Three electrons on a ring with a barrier

Three electrons (ħ = m = 1) move in the continuum on a ring of circumference 4, with −2 ≤ x ≤ 2, in the potential v(x) = 2χ[−0.5, 0.5], where χ is 1 on its interval and 0 elsewhere. They have the softened Coulomb repulsion w(r) = 1/√(r² + 0.0625) along the chord r = (4/π)|sin(πΔx/4)|. E is the lowest doublet without flux. What does a flux Φ of half a quantum do?

Bounds, including those on w and one-electron levels, are rounded outwards (lower ones down, upper ones up). Gaps come from the printed numbers.

The lowest one-electron levels are:
Φ | orbital | free wavenumber | energy to first order in v | certified at least
0 | 1 | 0 | 0 + 0.500 | 0.261
0 | 2, 3 | ±(1/2)π | 1.234 + 0.500 ± 0.318 | 1.382, 2.114
0 | 4, 5 | ±π | 4.935 + 0.500 ± 0 | 5.394, 5.564
½ | 1, 2 | ±(1/4)π | 0.308 + 0.500 ± 0.450 | 0.347, 0.997
½ | 3, 4 | ±(3/4)π | 2.776 + 0.500 ± 0.150 | 3.078, 3.593
Dropping w gives E ≥ 2 × 0.261 + 1.382 = 1.904, and w ≥ w(4/π) ≥ 0.770 for each of three pairs raises that to 4.214.

A preliminary trial state gives E ≤ 5.86. Bazley's inequality w ≥ P[P(w + c)⁻¹P]⁻¹P − c holds for any projection P and shift c > 0. If P keeps the orbital products with energy under the cutoff 5.86 + 3c, all others stay at or above 5.86, and a finite matrix gives the bound. Projected singly, the pairs in the orbitals (1,1,2), even or odd under exchange, would trade means for harmonic means:
pair | number | ⟨w⟩ | 1/⟨1/(w + 1)⟩ − 1
(1,1) even | 1 | 1.684 | 1.409
(1,2) odd | 1.5 | 1.530 − 0.559 ≈ 0.971 | 0.935
(1,2) even | 0.5 | 1.530 + 0.559 ≈ 2.089 | 1.792
First order is about 1.904 + 1.684 + 1.5 × 0.971 + 0.5 × 2.089 ≈ 6.089. The cutoff 8.86 keeps 20 doublets and gives 5.772. The best trial state's main configurations in the first eight orbitals have these uncertified weights.
orbitals | energy | in that matrix's lowest state | in the best trial state
(1,1,2) | 2 × 0.261 + 1.382 = 1.904 | 0.9477 | 0.9352
(1,2,3) | 0.261 + 1.382 + 2.114 = 3.757 | 0.0326 | 0.0371
(2,3,3) | 1.382 + 2 × 2.114 = 5.610 | 0.0091 | 0.0117
(1,2,5) | 0.261 + 1.382 + 5.564 = 7.207 | 0.0043 | 0.0056
(1,1,4) | 2 × 0.261 + 5.394 = 5.916 | 0.0031 | 0.0038
(1,3,4) | 0.261 + 2.114 + 5.394 = 7.769 | 0.0030 | 0.0037
(2,3,5) | 1.382 + 2.114 + 5.564 = 9.060 | left out | 0.0007
all others | – | 0.0002 | 0.0022

Rayleigh–Ritz gives upper bounds, and gaps are relative to w's effect, 3.94.
c | cutoff | states | lower | upper | gap | time
1 | 8.86 | 20 | 5.77 | 5.88 | 2.8% | 30 ms
3 | 14.86 | 50 | 5.823 | 5.857 | 0.86% | 40 ms
7 | 26.86 | 128 | 5.8430 | 5.8495 | 0.16% | 50 ms
15 | 50.86 | 346 | 5.8469 | 5.8483 | 0.036% | 0.11 s
30 | 95.86 | 930 | 5.84779 | 5.84797 | 0.0046% | 0.51 s
At the fixed cutoff 50.86, c = 0.75 gives 5.84122, c = 7.5 gives 5.84605, c = 15 gives 5.84698 and c = 16.5 gives only the omitted states' 50.86 − 3 × 16.5 = 1.36. Altogether 5.84779 ≤ E ≤ 5.84797.

The same method encloses the other states.
state | bound without w | main orbitals and weight | lower | upper | minus E
lowest quartet at Φ = 0 | 3.757 | (1,2,3), over 99% | 6.87395 | 6.87409 | [1.02598, 1.02630]
lowest doublet at Φ = ½ | 1.691 | (1,1,2), 94% | 5.62633 | 5.62650 | [−0.22164, −0.22129]
lowest quartet at Φ = ½ | 4.422 | (1,2,3), over 99% | 7.54440 | 7.54454 | [1.69643, 1.69675]
The flux lowers the ground state by between 0.22129 and 0.22164. The ground state is a doublet at both fluxes.

Other repulsions give:
w | ground state at Φ = 0 | at Φ = ½ | shift
0.1/√(r² + 0.0625) | doublet [2.32065, 2.32073] | doublet [2.10789, 2.10797] | [−0.21284, −0.21268]
0.25/√(r² + 0.0625) | doublet [2.93424, 2.93436] | doublet [2.71955, 2.71968] | [−0.21481, −0.21456]
0.5/√(r² + 0.0625) | doublet [3.93228, 3.93255] | doublet [3.71510, 3.71533] | [−0.21745, −0.21695]
1.5/√(r² + 0.0625) | doublet [7.67267, 7.67330] | doublet [7.44639, 7.44700] | [−0.22691, −0.22567]